Bounds on BeHe₂⁶⁺ (isosceles triangle with apex angle 120°, R = 1.5 bohr) carried over from other molecules

Two electrons move in the continuum around fixed nuclei: He(1) and He(2) are each a distance R from Be, at an angle of 120°, where R = 1.5. In atomic units Ĥ = h₁ + h₂ + 1/r₁₂, with h = −∇²/2 − 2/r_He(1) − 4/r_Be − 2/r_He(2). Energies omit the nuclear repulsion, 2·8/1.5 + 4/2.598 ≈ 12.206. The point group is C2v, with He(1) at (0, 1.30, −0.38), Be at (0, 0, 0.38) and He(2) at (0, −1.30, −0.38). How well do certified results for other charges and sizes bound the energy E of its lowest singlet and triplet, with no new integral?

Bounds are rounded outwards (lower ones down, upper ones up), with L/κ and its weighted sum rounded down and the cost of missing charge up. Percentages come from the printed numbers.

Let another molecule have the certified lower bound L, and fit on some of these centres when enlarged κ times. Scaling gives κT − ΣZ/r + 1/r₁₂ ≥ L/κ with its charges Z, where T is the kinetic energy. Averaging over equivalent placings shares those charges out. From a library of solved molecules of comparable charge and size, a linear program picks some, with weights w that use no more repulsion than Ĥ has (Σw ≤ 1), and leave a share t = 1 − Σwκ ≥ 0 of T. If charges totalling z are missing once w is rounded down, they and tT are bounded like a hydrogenic atom, which costs z²/t for singlets and 5z²/(8t) for triplets. Then E is at least Σ wL/κ less that cost. Each row names a molecule, its charges and the centres that it is put on, and κ is the first two centres' distance here over that in the molecule (rounded up if irrational).

singlets of diatomics | L | κ | Z at He(1) | Z at Be | L/κ | w
Be₂⁶⁺ (4, 4) on He(1), Be | −20.757 | 1.5/1.5 = 1 | 2 | 4 | −20.757 | 1
weighted sum |  | 1 | 2 | 4 | −20.7570 | 1

No charge is missing, so E ≥ −20.7570.

singlets of up to three centres | L | κ | Z at He(1) | Z at Be | L/κ | w
LiHe₂⁵⁺ (2, 3, 2) on He(1), Be, He(2) | −11.325 | 1.5/2 = 0.75 | 2 | 3 | −15.100 | 1
weighted sum |  | 0.75 | 2 | 3 | −15.1000 | 1

With z = 1 and t = 0.25, E ≥ −15.1000 − 4.0000 = −19.1000. From above, the library's best singlet trial function for this shape, that of CH₂⁶⁺ (1, 6, 1) on He(1), Be, He(2), with κ = 1.5, has T ≤ 32.391, 1/r₁₂ ≤ 3.438 and Σ1/r ≥ 2.005 at He(1)/He(2) and 11.371 at Be, so E ≤ 32.391/1.5² + (3.438 − 4·2.005 − 4·11.371)/1.5 ≤ −18.981.

triplets of diatomics | L | κ | Z at He(1) | Z at Be | L/κ | w
Be₂⁶⁺ (4, 4) on He(1), Be | −20.686 | 1.5/1.5 = 1 | 2 | 4 | −20.686 | 1
weighted sum |  | 1 | 2 | 4 | −20.6860 | 1

No charge is missing, so E ≥ −20.6860.

triplets of up to three centres | L | κ | Z at He(1) | Z at Be | L/κ | w
LiHe₂⁵⁺ (2, 3, 2) on He(1), Be, He(2) | −10.146 | 1.5/2 = 0.75 | 2 | 3 | −13.528 | 1
weighted sum |  | 0.75 | 2 | 3 | −13.5280 | 1

With z = 1 and t = 0.25, E ≥ −13.5280 − 2.5000 = −16.0280. From above, the library's best triplet trial function for this shape, that of LiHe₂⁵⁺ (2, 3, 2) on He(1), Be, He(2), with κ = 0.75, has T ≤ 6.498, 1/r₁₂ ≤ 0.529 and Σ1/r ≥ 1.649 at He(1)/He(2) and 3.513 at Be, so E ≤ 6.498/0.75² + (0.529 − 4·1.649 − 4·3.513)/0.75 ≤ −15.273.

Solving this system directly shows the losses. In brackets is each bound's distance from the direct upper bound, relative to the ionization energy (the ion's ground energy, from a separate trial function, less this level's upper bound: −10.676 + 19.018 = 8.342 for ¹A₁, −10.676 + 15.495 = 4.819 for ³B₂):

spin | direct enclosure | direct, without electron repulsion | carried lower bounds | carried upper bound
singlet | [−19.0189974, −19.0189693] | −21.362 (28%) | −20.7570 (21%), −19.1000 (0.97%) | −18.981 (0.46%)
triplet | [−15.4954693, −15.4953978] | −16.280 (16%) | −20.6860 (108%), −16.0280 (11%) | −15.273 (4.6%)

The carried bounds alone put the triplet at least 2.9530 above the singlet.